Density-matrix bounds for singlet PH₂⁺ as H1–P–H2 bends, (6e, 6o)

The model geometry, chosen for the singlet, is C2v, with these bond lengths in Å: each P–H 1.44. Angle: H1–P–H2 92°. From there the angle H1–P–H2 is set to θ = 75°, 90°, 105°, 120°, 135°, 150°, 165° and 180°. At each point H is the Coulomb Hamiltonian of 6 electrons in the 6 natural orbitals of a ¹A₁ CASSCF/cc-pVDZ solution, with 5 inner orbitals (3 a₁, 1 b₁, 1 b₂) kept full. This finite model is defined by its integrals in double precision, and its lower bounds say nothing about the continuum.

Orbitals at 90° (C2v labels; main atomic weights):
1 (a₁): σ(P–H); P 3s 39%, H 1s 37%
2 (b₂): σ(P–H); P 3p 49%, H 1s 48%
3 (a₁): on P; P 3p 49%, P 3s 43%
4 (b₁): P 3pπ
5 (b₂): σ*(P–H); H 1s 50%, P 3p 48%
6 (a₁): σ*(P–H); H 1s 53%, P 3p 30%

E(θ) is H's lowest singlet eigenvalue, in millihartree (mEh) from −341.528 hartree. The correlation energy will mean its depth below the restricted Hartree–Fock solution of H that is reached from Φ, the closed-shell determinant of these orbitals with most weight in that state. How do the lower bounds hold up along this path, and do MP2 or coupled cluster fall below them?

Energy bounds are rounded outwards (lower ones down, upper ones up), and MP2, CCSD and CCSD(T) energies towards E. The bounds' gaps, and the percentages that follow, come from the printed numbers, and are rounded up where marked ≤.

⟨H⟩ is linear in the one- and two-electron density matrices (the moments), so its minimum under conditions that every state obeys is a lower bound, here certified in interval arithmetic. The minimizing moments are called the optimum. With annihilators a, occupations n = a†a and their total N, ⟨B†B⟩ ≥ 0 for any linear combination B of monomials aa (D), a†a† (Q) or a†a (G). For aaa (T1) or a†aa (T2), the three-electron terms cancel in ⟨B†B + BB†⟩ ≥ 0. The moments are spin-invariant, and obey the sum rules ⟨X(N − 6)⟩ = ⟨XS_z⟩ = 0 for X = 1 or a†a.

Full CI gives the trial state Ψ (¹A₁), which is numerically exact, so the gaps below are the lower bounds' own slack.
θ | natural occupations | weight of Φ | correlation energy | E ≤
75° | 1.98 1.97 1.92 0.07 0.04 0.02 | 0.94 | 58.9 | −47.959
90° | 1.98 1.97 1.92 0.07 0.03 0.02 | 0.94 | 57.2 | −57.117
105° | 1.98 1.97 1.91 0.08 0.03 0.03 | 0.94 | 57.7 | −54.625
120° | 1.98 1.97 1.90 0.09 0.03 0.02 | 0.93 | 59.6 | −41.217
135° | 1.98 1.97 1.89 0.11 0.04 0.02 | 0.92 | 62.5 | −18.451
150° | 1.97 1.97 1.86 0.13 0.05 0.02 | 0.90 | 65.6 | 11.159
165° | 1.97 1.96 1.76 0.23 0.06 0.02 | 0.85 | 66.5 | 43.286
180° | 1.99 1.95 1.00 1.00 0.05 0.01 | 0.49 | 58.4 | 62.216

Lower bounds, with each gap as a share of the correlation energy:
θ | DQ | DQG | DQG+T1 | DQG+T1+T2
75° | −105.4 (98%) | −52.71 (8.1%) | −48.858 (1.5%) | −47.987 (0.048%)
90° | −95.6 (67%) | −61.61 (7.9%) | −57.972 (1.5%) | −57.140 (0.040%)
105° | −98.4 (76%) | −60.24 (9.7%) | −55.878 (2.2%) | −54.655 (0.052%)
120° | −92.4 (86%) | −47.37 (10%) | −42.711 (2.5%) | −41.255 (0.064%)
135° | −73.5 (88%) | −24.78 (10%) | −20.041 (2.5%) | −18.496 (0.072%)
150° | −43.5 (83%) | 4.78 (9.7%) | 9.569 (2.4%) | 11.103 (0.085%)
165° | −9.7 (80%) | 36.41 (10%) | 41.542 (2.6%) | 43.213 (0.11%)
180° | −16.0 (134%) | 60.285 (3.3%) | 62.042 (0.30%) | 62.215 (≤ 0.0018%)
mean seconds | 0.07 | 0.1 | 0.2 | 0.7

Next is the DQG optimum, uncertified. An eigenvalue is the least value of a condition's mean square over B with coefficients of norm 1 (– if above −10⁻⁵). At 180° another singlet is so close that the optimum may resemble a mixture of states.
θ | DQG gap | largest difference from Ψ's occupations | T1 eigenvalue | T2 eigenvalue | gap closed by T1
75° | 4.751 | 0.0083 | −0.0067 | −0.0088 | 81%
90° | 4.493 | 0.0098 | −0.0062 | −0.0080 | 81%
105° | 5.615 | 0.015 | −0.0072 | −0.010 | 78%
120° | 6.153 | 0.017 | −0.0078 | −0.010 | 76%
135° | 6.329 | 0.017 | −0.0085 | −0.013 | 75%
150° | 6.379 | 0.016 | −0.0089 | −0.015 | 75%
165° | 6.876 | 0.011 | −0.011 | −0.016 | 75%
180° | 1.931 | 0.024 | −0.011 | −0.015 | 91%

At 90°, Ψ has the leading weights |222000⟩ 0.938, |220200⟩ 0.033, |112011⟩ 0.0068 (digits are occupations of that point's natural orbitals, in order). The DQG optimum violates T2, for example on orbitals 1 [σ(P–H)] and 5, 6 [σ*(P–H)]. Take B₁ = a†₆↓a₅↑a₁↓ and B₂ = a†₅↓a₆↑a₁↓ (braces are anticommutators).
rounded mean of | Ψ | DQG
{B₁†, B₁} = n₁↓n₅↑(1−n₆↓) + (1−n₁↓)(1−n₅↑)n₆↓ = n₆↓ + n₁↓n₅↑ − n₁↓n₆↓ − n₅↑n₆↓ | 0.0123 | 0.0130
{B₂†, B₂} = n₁↓(1−n₅↓)n₆↑ + (1−n₁↓)n₅↓(1−n₆↑) | 0.0040 | 0.0003
{B₁†, B₂} = −[n₁↓ + (1−n₁↓)]a†₅↑a†₅↓a₆↓a₆↑ = −a†₅↑a†₅↓a₆↓a₆↑ | −0.0066 | −0.0061
In the last column the cross term's size exceeds the Cauchy–Schwarz limit √(0.0130×0.0003) = 0.0020. For B = B₁ + 2B₂, ⟨B†B + BB†⟩ = 0.0130 + 4×0.0003 − 4×0.0061 = −0.0102, against 0.0019 in Ψ. Alone, this 2×2 block gives E ≥ −61.07, closing 12% of the gap.

That optimum also violates T1, for example on orbitals 2 [σ(P–H)], 3 [on P], 4 [P 3pπ] and 5 [σ*(P–H)]. Take B₁ = a₅↑a₄↓a₄↑, B₂ = a₅↑a₃↓a₃↑ and B₃ = a₅↑a₂↓a₂↑.
rounded mean of | Ψ | DQG
{B₁†, B₁} = n₄↑n₄↓n₅↑ + (1−n₄↑)(1−n₄↓)(1−n₅↑) = 1 − n₄↑ − n₄↓ − n₅↑ + n₄↑n₄↓ + n₄↑n₅↑ + n₄↓n₅↑ | 0.9497 | 0.9521
{B₂†, B₂} = n₃↑n₃↓n₅↑ + (1−n₃↑)(1−n₃↓)(1−n₅↑) | 0.0443 | 0.0387
{B₃†, B₃} = n₂↑n₂↓n₅↑ + (1−n₂↑)(1−n₂↓)(1−n₅↑) | 0.0062 | 0.0038
{B₁†, B₂} = [n₅↑ + (1−n₅↑)]a†₄↑a†₄↓a₃↓a₃↑ = a†₄↑a†₄↓a₃↓a₃↑ | −0.1802 | −0.1872
{B₁†, B₃} = [n₅↑ + (1−n₅↑)]a†₄↑a†₄↓a₂↓a₂↑ = a†₄↑a†₄↓a₂↓a₂↑ | −0.0050 | 0.0043
{B₂†, B₃} = [n₅↑ + (1−n₅↑)]a†₃↑a†₃↓a₂↓a₂↑ = a†₃↑a†₃↓a₂↓a₂↑ | 0.0056 | 0.0059
For B = B₁ + 4B₂ − 4B₃, the last column gives ⟨B†B + BB†⟩ = 0.9521 + 16×0.0387 + 16×0.0038 − 8×0.1872 − 8×0.0043 − 32×0.0059 = −0.0887, against 0.1769 in Ψ. Alone, this 3×3 block gives E ≥ −61.46, closing 3.3% of the gap.

At 165°, where the DQG gap is largest in mEh, Ψ has the leading weights |222000⟩ 0.848, |220200⟩ 0.109, |202020⟩ 0.010. The DQG optimum violates T2, for example on orbitals 1 [σ(P–H)], 3 [on P] and 5 [σ*(P–H)]. Take B₁ = a†₃↓a₅↑a₁↑ and B₂ = a†₁↓a₅↑a₁↑.
rounded mean of | Ψ | DQG
{B₁†, B₁} = n₁↑(1−n₃↓)n₅↑ + (1−n₁↑)n₃↓(1−n₅↑) = n₃↓ − n₁↑n₃↓ + n₁↑n₅↑ − n₃↓n₅↑ | 0.008 | 0.006
{B₂†, B₂} = n₁↑(1−n₁↓)n₅↑ + (1−n₁↑)n₁↓(1−n₅↑) | 0.007 | 0.003
{B₁†, B₂} = −[n₁↑n₅↑ − (1−n₁↑)(1−n₅↑)]a†₁↓a₃↓ = (1 − n₁↑ − n₅↑)a†₁↓a₃↓ | 0.005 | 0.009
In the last column the cross term's size exceeds the Cauchy–Schwarz limit √(0.006×0.003) = 0.004. For B = B₁ − B₂, ⟨B†B + BB†⟩ = 0.006 + 0.003 − 2×0.009 = −0.009, against 0.005 in Ψ. Alone, this 2×2 block gives E ≥ 36.75, closing 4.9% of the gap.

That optimum also violates T1, for example on orbitals 1 [σ(P–H)], 3 [on P], 4 [P 3pπ] and 5 [σ*(P–H)]. Take B₁ = a₅↓a₅↑a₄↑ and B₂ = a₄↑a₃↑a₁↓.
rounded mean of | Ψ | DQG
{B₁†, B₁} = n₄↑n₅↑n₅↓ + (1−n₄↑)(1−n₅↑)(1−n₅↓) = 1 − n₄↑ − n₅↑ − n₅↓ + n₄↑n₅↑ + n₄↑n₅↓ + n₅↑n₅↓ | 0.853 | 0.852
{B₂†, B₂} = n₁↓n₃↑n₄↑ + (1−n₁↓)(1−n₃↑)(1−n₄↑) | 0.004 | 0.001
{B₁†, B₂} = [n₄↑ + (1−n₄↑)]a†₅↑a†₅↓a₃↑a₁↓ = a†₅↑a†₅↓a₃↑a₁↓ | 0.054 | 0.065
In the last column the cross term's size exceeds the Cauchy–Schwarz limit √(0.852×0.001) = 0.029. For B = B₁ − 9B₂, ⟨B†B + BB†⟩ = 0.852 + 81×0.001 − 18×0.065 = −0.237, against 0.205 in Ψ. Alone, this 2×2 block gives E ≥ 36.64, closing 3.3% of the gap.

At 180°, Ψ has the leading weights |222000⟩ 0.485, |220200⟩ 0.485, |202020⟩ 0.0089. The DQG optimum violates T1, for example on orbitals 3, 4 [P 3pπ]. For B = a₄↑a₃↓a₃↑, {B†, B} = n₃↑n₃↓n₄↑ + (1−n₃↑)(1−n₃↓)(1−n₄↑) = 1 − n₃↑ − n₃↓ − n₄↑ + n₃↑n₃↓ + n₃↑n₄↑ + n₃↓n₄↑ has the rounded mean 0.000 in Ψ, but −0.007 in that optimum. Alone, this inequality gains next to nothing.

MP2, CCSD (iterated from the CISD amplitudes) and CCSD(T) are floating-point values for the same H, on the restricted Hartree–Fock solution that Φ relaxes to. A value below a lower bound is marked with the first rung that shows it. Unmarked values lie above E.
θ | HOMO–LUMO gap (hartree) | MP2 | CCSD | CCSD(T)
75° | 0.57 | −25.0 | −47.796 | −47.860
90° | 0.55 | −33.9 | −56.979 | −57.041
105° | 0.53 | −30.8 | −54.442 | −54.546
120° | 0.50 | −16.1 | −40.99 | −41.128
135° | 0.47 | 8.9 | −18.18 | −18.355
150° | 0.43 | 41.5 | 11.45 | 11.263
165° | 0.37 | 76.2 | 43.69 | 43.463
180° | 0.31 | 93.5 | 62.264 | 62.196 < DQG+T1+T2
CCSD(T) is below this H's exact energy at 180°, by at least 62.215 − 62.196 = 0.019 mEh (0.033% of the correlation energy).

One point's lower bound and another's upper bound enclose E(180°) − E(90°), which the trial energies put at 119.333.
conditions | at least | at most | width over that
DQG | 60.285 − (−57.117) = 117.402 | 62.216 − (−61.61) = 123.826 | 5.4%
DQG+T1 | 62.042 − (−57.117) = 119.159 | 62.216 − (−57.972) = 120.188 | 0.86%
DQG+T1+T2 | 62.215 − (−57.117) = 119.332 | 62.216 − (−57.140) = 119.356 | 0.020%
DQG+T1 proves that 90° is the lowest of these points in this orbital space, whereas DQG cannot rule out 105°.